# What squares of pair operators can't prove: 8 electrons in 6 orbitals of methylhydrazine

Methylhydrazine (CH₆N₂, SMILES CNN, with its heavy atoms numbered from the left). Bond lengths in Å: N2–N3 1.42; N2–H7 1.02. We keep 8 electrons in 6 localized RHF/cc-pVDZ orbitals, and freeze the other 18. Filled in the mean field: 1 = σ(N2–N3), 2 = σ(N2–H7), 3 = sp(N2), 4 = sp(N3). Empty: 5 = σ*(N2–N3), 6 = σ*(N2–H7). Only the repulsion integrals that round to at least 20 millihartree in size are kept, and the mean field of the others is included in h.

H = Σ h_pq E_pq + ½ Σ (pq|rs) (E_pq E_rs − δ_qr E_ps), where E_pq = a†_p↑ a_q↑ + a†_p↓ a_q↓. It is defined by these rounded integrals, in millihartree, with h_pq = h_qp and (pq|rs) = (qp|rs) = (rs|pq). Any others are zero.
h11 = −4484, h22 = −4097, h33 = −3818, h44 = −3371, h55 = −3593, h66 = −2999, h12 = −180, h13 = −129, h14 = −125, h15 = −226, h16 = −54, h23 = −140, h24 = −44, h25 = −119, h26 = −586, h34 = −16, h35 = −69, h36 = −21, h45 = 165, h56 = 32
(11|11) = 764, (11|22) = 463, (11|33) = 507, (11|44) = 507, (11|55) = 703, (11|66) = 438, (22|22) = 779, (22|33) = 533, (22|44) = 291, (22|55) = 480, (22|66) = 681, (33|33) = 728, (33|44) = 300, (33|55) = 528, (33|66) = 507, (44|44) = 726, (44|55) = 522, (44|66) = 276, (55|55) = 708, (55|66) = 456, (66|66) = 661
(12|12) = 20, (13|13) = 30, (14|14) = 30, (15|15) = 188, (23|23) = 38, (25|25) = 25, (26|26) = 168, (35|35) = 34, (36|36) = 30, (45|45) = 33, (56|56) = 22
(11|12) = 31, (11|25) = 37, (11|26) = 109, (11|35) = 34, (11|36) = −20, (11|45) = −35, (22|15) = 120, (22|16) = 27, (22|26) = 55, (22|35) = −22, (22|36) = 30, (22|45) = −22, (33|13) = 32, (33|15) = 138, (33|23) = 39, (33|26) = 139, (33|45) = −25, (33|56) = −26, (44|14) = 31, (44|15) = −135, (44|25) = 23, (44|26) = 30, (44|35) = 23, (55|12) = 22, (55|25) = 27, (55|26) = 123, (55|35) = 25, (55|45) = −27, (66|15) = 115, (66|16) = 20, (66|26) = 21, (66|36) = 23, (66|45) = −21
(12|25) = 20, (13|35) = 27, (14|45) = −27, (15|26) = 57, (23|36) = 25, (25|56) = 20

Proved bounds are rounded outwards, and gaps and percentages come from the printed numbers. Means, estimates and other approximate numbers below are rounded one at a time, so a list of them can miss its exact total in the last digit, and one that shows as zero may just be small.

A lower bound L on the lowest energy E of 8 electrons is proved by writing H − L as a sum of squares |A|² = A†A, plus terms that vanish for 8 electrons. Suppose that each A is a linear combination of annihilators and products of two annihilators, or is the adjoint of one. These are the D and Q conditions on the two-electron density matrix. How high can L be? It can't exceed the mean of H under any linear rule for taking means that gives 1 the mean 1, those vanishing terms the mean 0, and each such square a nonnegative mean, even if no state has those means. The aim is to build such a rule by hand, with as low an energy as possible, and then to find a square of another type that rules it out.

## How pairs couple

The mean-field determinant Φ = |222200⟩ has the energy −2·4484 − 2·4097 − 2·3818 − 2·3371 + 764 + 779 + 728 + 726 + 4·463 + 4·507 + 4·507 + 4·533 + 4·291 + 4·300 − 2·20 − 2·30 − 2·30 − 2·38 = −18375. Let P_pp = a_p↓ a_p↑ and P_pq = a_q↓ a_p↑ + a_p↓ a_q↑ remove singlet pairs, and let R_pq = (√2 a_q↑ a_p↑, a_q↓ a_p↑ + a_q↑ a_p↓, √2 a_q↓ a_p↓) remove a triplet pair. Write P12 for P_pq with p = 1 and q = 2, and so on. Each of these operators with p ≠ q is √2 times a normalized one.

H moves a normalized pair from the filled orbitals i, j to the empty orbitals a, b with the amplitude (ia|jb) + (ib|ja) for a singlet and (ia|jb) − (ib|ja) for a triplet, except that each doubly occupied orbital brings a factor 1/√2. Where that factor occurs once, we use 0.7, which keeps the numbers rational and just shrinks that excitation by 1%.

| singlet from | to 55 | to 56 | to 66 |
| --- | --- | --- | --- |
| 11 | 188 | 0 | 0 |
| 12 | 0 | 57 | 0 |
| 13 | 0 | 0 | 0 |
| 14 | 0 | 0 | 0 |
| 22 | 25 | 0 | 168 |
| 23 | 0 | 0 | 0 |
| 24 | 0 | 0 | 0 |
| 33 | 34 | 0 | 30 |
| 34 | 0 | 0 | 0 |
| 44 | 33 | 0 | 0 |

| triplet from | to 56 |
| --- | --- |
| 12 | 57 |
| 13 | 0 |
| 14 | 0 |
| 23 | 0 |
| 24 | 0 |
| 34 | 0 |

## A density matrix that no state has

In a real state, each excitation with the amplitude t has to be paid for with a probability t² of being excited. But pair operators can't tell whether several excitations share the same probability. Choose some filled orbitals and as many empty ones, and let Ω be Φ with all the electrons of the first moved into the second. Match the pairs in the first set one-to-one with those in the second, singlets with singlets and triplets with triplets, and let χ be the sum of those pair excitations of Φ, each with the sign that lowers the energy. Then take means with
ρ = (|Φ⟩⟨Φ| + t |χ⟩⟨Φ| + t |Φ⟩⟨χ| + t² |Ω⟩⟨Ω|)/(1 + t²).
With two or more orbitals in each set, this isn't a positive operator. But if A removes two electrons, with the vectors of coefficients x on the chosen filled pairs and y on the chosen empty ones, then |AΦ| ≥ |x|, |AΩ| ≥ |y| and |⟨Aχ|AΦ⟩| ≤ |x||y|. So the mean of |A|² is at least (|x| − t|y|)²/(1 + t²) ≥ 0. The same holds if A adds two, with x and y exchanged, and operators that add or remove one electron don't see χ at all. With v = −⟨χ|H|Φ⟩, which is the sum of the sizes of the matched amplitudes with each triplet counted three times, and Δ for the energy of Ω above Φ, the mean of H lies (2tv − t²Δ)/(1 + t²) below that in Φ. The best t makes this √(Δ²/4 + v²) − Δ/2. Of the choices that empty just one orbital, the table has only the main ones.

| emptied | filled | v for the best matching | Δ | lowering |
| --- | --- | --- | --- | --- |
| 1 | 5 | 188 | 1914 | 18.3 |
| 2 | 6 | 168 | 1870 | 15.0 |
| 12 | 56 | 188 + 57 + 168 + 3·57 = 584 | 3754 | 88.8 |
| 13 | 56 | 188 + 30 = 218 | 3457 | 13.7 |
| 14 | 56 | 188 | 4343 | 8.1 |
| 23 | 56 | 168 + 34 = 202 | 3402 | 12.0 |
| 24 | 56 | 168 + 33 = 201 | 3396 | 11.9 |
| 34 | 56 | 30 + 33 = 63 | 2979 | 1.3 |

The best choice has Ω = |002222⟩ and
χ = (−P55†P11 − 0.5 P56†P12 − P66†P22 − 0.5 R56†·R12) Φ.
The best t is the unrounded lowering divided by v, so take t = 0.15. The mean of H is then −18375 − 90.735/1.0225 ≤ −18463.7, and no proof from these squares can give a higher L.

For comparison, diagonalizing gives E ≈ −18414.9, and solving the semidefinite program shows that the best such proof gives L ≈ −18471.4 (both computed, not proved). So the true correlation energy is about 39.9, these squares allow 96.4, and ρ accounts for 86% of the difference.

## Looking for a square that it makes negative

The flaw in ρ is that one rare event, Ω, supports many excitations at once. An operator that undoes one electron's excitation can see that, because it meets every pair excitation that this electron is part of. So try squares of A + Σ c B, where A is E_ia, or the spin vector S_ia = ½ a_i† σ a_a with σ the Pauli matrices, and each B is an excitation E_bj or S_bj. Here i and j are among the orbitals that Ω empties, and a and b among those that it fills. Leaving out the factor 1/(1 + t²), the mean of |E_ia|² is 2t², from Ω, that of |E_bj|² is 2, from Φ, and that of E_ia†E_bj is t m, where m = ⟨χ|E_ai E_bj|Φ⟩. Different B have no cross terms. The best coefficients are therefore c = −t m/2, and leave (2 − Σ m²/2) t². For spin vectors, with m = ⟨χ|S_ai·S_bj|Φ⟩, each 2 becomes 1.5.

| A | m | lowest mean, divided by t² |
| --- | --- | --- |
| E15 | −2 with E51, −4 with E62 | −8.00 |
| E26 | −4 with E51, −2 with E62 | −8.00 |

The lowest mean is exactly zero for the other choices of A, which are E16, E25, S15, S16, S25 and S26.

So ρ fails the G condition. Take the square |E15 + 0.15 E51 + 0.3 E62|². Its values in Φ, between Φ and χ, and in Ω are 0.225, −1.5 and 2, so its mean is
(0.225 − 3 t + 2 t²)/(1 + t²) ≈ −0.18.
A square can't have a negative mean in any state, so no state, pure or mixed, has the one- and two-electron density matrices of ρ.

## What such squares add to the proof

A square can raise L only if it is negative under every rule that reaches L, and it stays useful in a tight proof only if it is nearly zero in the true ground state. These can pull apart, so beside each of the most negative ones, up to five in all, try the same operators with the coefficients that make it smallest in the ground state. The last column is the rise in the best L when that one square is allowed too (computed, not proved).

| operator to square | mean with ρ | mean in the ground state | rise in L |
| --- | --- | --- | --- |
| E15 + 0.15 E51 + 0.3 E62 | −0.176 | 0.139 | 7.6 |
| E15 + 0.1 E51 + 0.04 E62 | −0.039 | 0.001 | 19.6 |
| E26 + 0.3 E51 + 0.15 E62 | −0.176 | 0.140 | 7.7 |
| E26 + 0.04 E51 + 0.09 E62 | −0.037 | 0.000 | 16.2 |

## Result

It is proved that squares of pair operators alone can't give a bound above −18463.7 for this Hamiltonian, which is about 49 millihartree below the computed E. With all the squares in the last table they would give about −18435.1, and with every square of a one-electron operator (the full G condition) about −18416.1.

# The same method for 8 electrons in 6 orbitals of methylhydrazine with its N2–H7 bond stretched to 1.60 Å

Methylhydrazine (CH₆N₂, SMILES CNN, with its heavy atoms numbered from the left), with its N2–H7 bond stretched from 1.02 to 1.60 Å. Bond lengths in Å: N2–N3 1.42. We keep 8 electrons in 6 localized RHF/cc-pVDZ orbitals, and freeze the other 18. Filled in the mean field: 1 = σ(N2–N3), 2 = σ(N2–H7), 3 = sp(N2), 4 = sp(N3). Empty: 5 = σ*(N2–N3), 6 = σ*(N2–H7). Only the repulsion integrals that round to at least 20 millihartree in size are kept, and the mean field of the others is included in h.

H = Σ h_pq E_pq + ½ Σ (pq|rs) (E_pq E_rs − δ_qr E_ps), where E_pq = a†_p↑ a_q↑ + a†_p↓ a_q↓. It is defined by these rounded integrals, in millihartree, with h_pq = h_qp and (pq|rs) = (qp|rs) = (rs|pq). Any others are zero.
h11 = −4404, h22 = −3250, h33 = −3760, h44 = −3326, h55 = −3483, h66 = −2979, h12 = −103, h13 = −192, h14 = −123, h15 = −188, h16 = −47, h23 = −124, h24 = −48, h25 = −95, h26 = −700, h34 = −28, h35 = −141, h36 = −60, h45 = 125, h46 = 45, h56 = 26
(11|11) = 769, (11|22) = 401, (11|33) = 504, (11|44) = 507, (11|55) = 706, (11|66) = 418, (22|22) = 548, (22|33) = 451, (22|44) = 267, (22|55) = 403, (22|66) = 537, (33|33) = 769, (33|44) = 299, (33|55) = 527, (33|66) = 479, (44|44) = 724, (44|55) = 524, (44|66) = 271, (55|55) = 708, (55|66) = 427, (66|66) = 565
(13|13) = 28, (14|14) = 30, (15|15) = 188, (23|23) = 30, (26|26) = 178, (35|35) = 37, (36|36) = 37, (45|45) = 34, (56|56) = 22
(11|13) = 23, (11|25) = 27, (11|26) = 137, (11|35) = 41, (11|45) = −36, (22|12) = 23, (22|15) = 87, (22|16) = 23, (22|23) = 30, (22|26) = 29, (22|36) = 30, (33|13) = 31, (33|15) = 140, (33|26) = 168, (33|45) = −26, (33|56) = −27, (44|14) = 31, (44|15) = −133, (44|25) = 21, (44|26) = 46, (44|35) = 29, (44|46) = −45, (55|25) = 21, (55|26) = 145, (55|35) = 31, (55|45) = −28, (66|15) = 100, (66|23) = 22, (66|26) = 29, (66|36) = 24, (66|46) = 22
(13|35) = 27, (14|45) = −26, (15|26) = 60, (15|46) = 22, (23|36) = 31

A lower bound L on the lowest energy E of 8 electrons is proved by writing H − L as a sum of squares |A|² = A†A, plus terms that vanish for 8 electrons. Suppose that each A is a linear combination of annihilators and products of two annihilators, or is the adjoint of one.

## How pairs couple

The mean-field determinant Φ = |222200⟩ has the energy −2·4404 − 2·3250 − 2·3760 − 2·3326 + 769 + 548 + 769 + 724 + 4·401 + 4·504 + 4·507 + 4·451 + 4·267 + 4·299 − 2·28 − 2·30 − 2·30 = −17130.

| singlet from | to 55 | to 56 | to 66 |
| --- | --- | --- | --- |
| 11 | 188 | 0 | 0 |
| 12 | 0 | 60 | 0 |
| 13 | 0 | 0 | 0 |
| 14 | 0 | 22 | 0 |
| 22 | 0 | 0 | 178 |
| 23 | 0 | 0 | 0 |
| 24 | 0 | 0 | 0 |
| 33 | 37 | 0 | 37 |
| 34 | 0 | 0 | 0 |
| 44 | 34 | 0 | 0 |

| triplet from | to 56 |
| --- | --- |
| 12 | 60 |
| 13 | 0 |
| 14 | 22 |
| 23 | 0 |
| 24 | 0 |
| 34 | 0 |

## A density matrix that no state has

Of the choices that empty just one orbital, the table has only the main ones.

| emptied | filled | v for the best matching | Δ | lowering |
| --- | --- | --- | --- | --- |
| 1 | 5 | 188 | 1923 | 18.2 |
| 2 | 6 | 178 | 741 | 40.5 |
| 12 | 56 | 188 + 60 + 178 + 3·60 = 606 | 2648 | 132.1 |
| 13 | 56 | 188 + 37 = 225 | 2847 | 17.7 |
| 14 | 56 | 188 + 22 + 3·22 = 276 | 3464 | 21.9 |
| 23 | 56 | 178 + 37 = 215 | 2376 | 19.3 |
| 24 | 56 | 178 + 34 = 212 | 2309 | 19.3 |
| 34 | 56 | 37 + 34 = 71 | 2280 | 2.2 |

The best choice has Ω = |002222⟩ and
χ = (−P55†P11 − 0.5 P56†P12 − P66†P22 − 0.5 R56†·R12) Φ.
The best t is the unrounded lowering divided by v, so take t = 0.22. The mean of H is then −17130 − 138.4768/1.0484 ≤ −17262.0, and no proof from these squares can give a higher L.

For comparison, diagonalizing gives E ≈ −17198.7, and solving the semidefinite program shows that the best such proof gives L ≈ −17282.4 (both computed, not proved). So the true correlation energy is about 68.7, these squares allow 152.4, and ρ accounts for 76% of the difference.

## Looking for a square that it makes negative

| A | m | lowest mean, divided by t² |
| --- | --- | --- |
| E15 | −2 with E51, −4 with E62 | −8.00 |
| E26 | −4 with E51, −2 with E62 | −8.00 |

The lowest mean is exactly zero for the other choices of A, which are E16, E25, S15, S16, S25 and S26.

So ρ fails the G condition. Take the square |E15 + 0.22 E51 + 0.44 E62|². Its values in Φ, between Φ and χ, and in Ω are 0.484, −2.2 and 2, so its mean is
(0.484 − 4.4 t + 2 t²)/(1 + t²) ≈ −0.37.
A square can't have a negative mean in any state, so no state, pure or mixed, has the one- and two-electron density matrices of ρ.

## What such squares add to the proof

The last column is the rise in the best L when that one square is allowed too (computed, not proved).

| operator to square | mean with ρ | mean in the ground state | rise in L |
| --- | --- | --- | --- |
| E15 + 0.22 E51 + 0.44 E62 | −0.369 | 0.327 | 9.9 |
| E15 + 0.09 E51 + 0.05 E62 | −0.047 | 0.002 | 4.6 |
| E26 + 0.44 E51 + 0.22 E62 | −0.369 | 0.314 | 10.5 |
| E26 + 0.04 E51 + 0.23 E62 | −0.064 | 0.004 | 5.7 |

## Result

It is proved that squares of pair operators alone can't give a bound above −17262.0 for this Hamiltonian, which is about 63 millihartree below the computed E. With all the squares in the last table they would give about −17264.9, and with every square of a one-electron operator (the full G condition) about −17200.5.

# The same method for 8 electrons in 6 orbitals of methylhydrazine with its N2–H7 bond stretched to 2.35 Å

Methylhydrazine (CH₆N₂, SMILES CNN, with its heavy atoms numbered from the left), with its N2–H7 bond stretched from 1.02 to 2.35 Å. Bond lengths in Å: N2–N3 1.42. We keep 8 electrons in 6 localized RHF/cc-pVDZ orbitals, and freeze the other 18. Filled in the mean field: 1 = σ(N2–N3), 2 = σ(N2–H7), 3 = sp(N2), 4 = sp(N3). Empty: 5 = σ*(N2–N3), 6 = σ*(N2–H7). Only the repulsion integrals that round to at least 20 millihartree in size are kept, and the mean field of the others is included in h.

H = Σ h_pq E_pq + ½ Σ (pq|rs) (E_pq E_rs − δ_qr E_ps), where E_pq = a†_p↑ a_q↑ + a†_p↓ a_q↓. It is defined by these rounded integrals, in millihartree, with h_pq = h_qp and (pq|rs) = (qp|rs) = (rs|pq). Any others are zero.
h11 = −4293, h22 = −2600, h33 = −3705, h44 = −3282, h55 = −3371, h66 = −2892, h12 = −20, h13 = −208, h14 = −123, h15 = −149, h23 = −44, h24 = −151, h26 = −784, h34 = −40, h35 = −160, h36 = −41, h45 = 128, h46 = −6, h56 = −31
(11|11) = 770, (11|22) = 331, (11|33) = 503, (11|44) = 506, (11|55) = 706, (11|66) = 417, (22|22) = 411, (22|33) = 377, (22|44) = 235, (22|55) = 330, (22|66) = 427, (33|33) = 790, (33|44) = 300, (33|55) = 526, (33|66) = 478, (44|44) = 716, (44|55) = 526, (44|66) = 278, (55|55) = 708, (55|66) = 423, (66|66) = 487
(13|13) = 26, (14|14) = 30, (15|15) = 189, (23|23) = 29, (26|26) = 179, (35|35) = 39, (36|36) = 48, (45|45) = 35, (56|56) = 22
(11|13) = 26, (11|24) = 26, (11|26) = 157, (11|35) = 47, (11|45) = −37, (22|15) = 63, (22|36) = 21, (22|46) = 26, (33|13) = 25, (33|15) = 143, (33|24) = 27, (33|26) = 190, (33|45) = −27, (33|46) = 25, (44|14) = 30, (44|15) = −131, (44|26) = 64, (44|35) = 33, (44|46) = −72, (55|24) = 24, (55|26) = 160, (55|35) = 35, (55|45) = −28, (66|15) = 93, (66|26) = 55, (66|46) = 28
(13|35) = 27, (14|45) = −26, (15|26) = 59, (15|46) = 37, (23|36) = 36, (24|26) = 25

A lower bound L on the lowest energy E of 8 electrons is proved by writing H − L as a sum of squares |A|² = A†A, plus terms that vanish for 8 electrons. Suppose that each A is a linear combination of annihilators and products of two annihilators, or is the adjoint of one.

## How pairs couple

The mean-field determinant Φ = |222200⟩ has the energy −2·4293 − 2·2600 − 2·3705 − 2·3282 + 770 + 411 + 790 + 716 + 4·331 + 4·503 + 4·506 + 4·377 + 4·235 + 4·300 − 2·26 − 2·30 − 2·29 = −16235.

| singlet from | to 55 | to 56 | to 66 |
| --- | --- | --- | --- |
| 11 | 189 | 0 | 0 |
| 12 | 0 | 59 | 0 |
| 13 | 0 | 0 | 0 |
| 14 | 0 | 37 | 0 |
| 22 | 0 | 0 | 179 |
| 23 | 0 | 0 | 0 |
| 24 | 0 | 0 | 0 |
| 33 | 39 | 0 | 48 |
| 34 | 0 | 0 | 0 |
| 44 | 35 | 0 | 0 |

| triplet from | to 56 |
| --- | --- |
| 12 | 59 |
| 13 | 0 |
| 14 | 37 |
| 23 | 0 |
| 24 | 0 |
| 34 | 0 |

## A density matrix that no state has

Of the choices that empty just one orbital, the table has only the main ones.

| emptied | filled | v for the best matching | Δ | lowering |
| --- | --- | --- | --- | --- |
| 2 | 6 | 179 | 374 | 71.9 |
| 12 | 56 | 189 + 59 + 179 + 3·59 = 604 | 2272 | 150.6 |
| 13 | 56 | 189 + 48 = 237 | 2671 | 20.9 |
| 14 | 56 | 189 + 37 + 3·37 = 337 | 3105 | 36.2 |
| 23 | 56 | 179 + 39 = 218 | 2112 | 22.3 |
| 24 | 56 | 179 + 35 = 214 | 2032 | 22.3 |
| 34 | 56 | 48 + 35 = 83 | 2055 | 3.3 |

The best choice has Ω = |002222⟩ and
χ = (−P55†P11 − 0.5 P56†P12 − P66†P22 − 0.5 R56†·R12) Φ.
The best t is the unrounded lowering divided by v, so take t = 0.25. The mean of H is then −16235 − 160/1.0625 ≤ −16385.5, and no proof from these squares can give a higher L.

For comparison, diagonalizing gives E ≈ −16339.7, and solving the semidefinite program shows that the best such proof gives L ≈ −16453.1 (both computed, not proved). So the true correlation energy is about 104.7, these squares allow 218.1, and ρ accounts for 40% of the difference.

## Looking for a square that it makes negative

| A | m | lowest mean, divided by t² |
| --- | --- | --- |
| E15 | −2 with E51, −4 with E62 | −8.00 |
| E26 | −4 with E51, −2 with E62 | −8.00 |

The lowest mean is exactly zero for the other choices of A, which are E16, E25, S15, S16, S25 and S26.

So ρ fails the G condition. Take the square |E15 + 0.25 E51 + 0.5 E62|². Its values in Φ, between Φ and χ, and in Ω are 0.625, −2.5 and 2, so its mean is
(0.625 − 5 t + 2 t²)/(1 + t²) ≈ −0.47.
A square can't have a negative mean in any state, so no state, pure or mixed, has the one- and two-electron density matrices of ρ.

## What such squares add to the proof

The last column is the rise in the best L when that one square is allowed too (computed, not proved).

| operator to square | mean with ρ | mean in the ground state | rise in L |
| --- | --- | --- | --- |
| E15 + 0.25 E51 + 0.5 E62 | −0.471 | 0.410 | 10.4 |
| E15 + 0.1 E51 + 0.04 E62 | −0.030 | 0.007 | 0.0 |
| E26 + 0.5 E51 + 0.25 E62 | −0.471 | 0.495 | 0.8 |
| E26 + 0.03 E51 + 0.41 E62 | −0.007 | 0.023 | 0.0 |

## Result

It is proved that squares of pair operators alone can't give a bound above −16385.5 for this Hamiltonian, which is about 46 millihartree below the computed E. With all the squares in the last table they would give about −16442.7, and with every square of a one-electron operator (the full G condition) about −16342.3.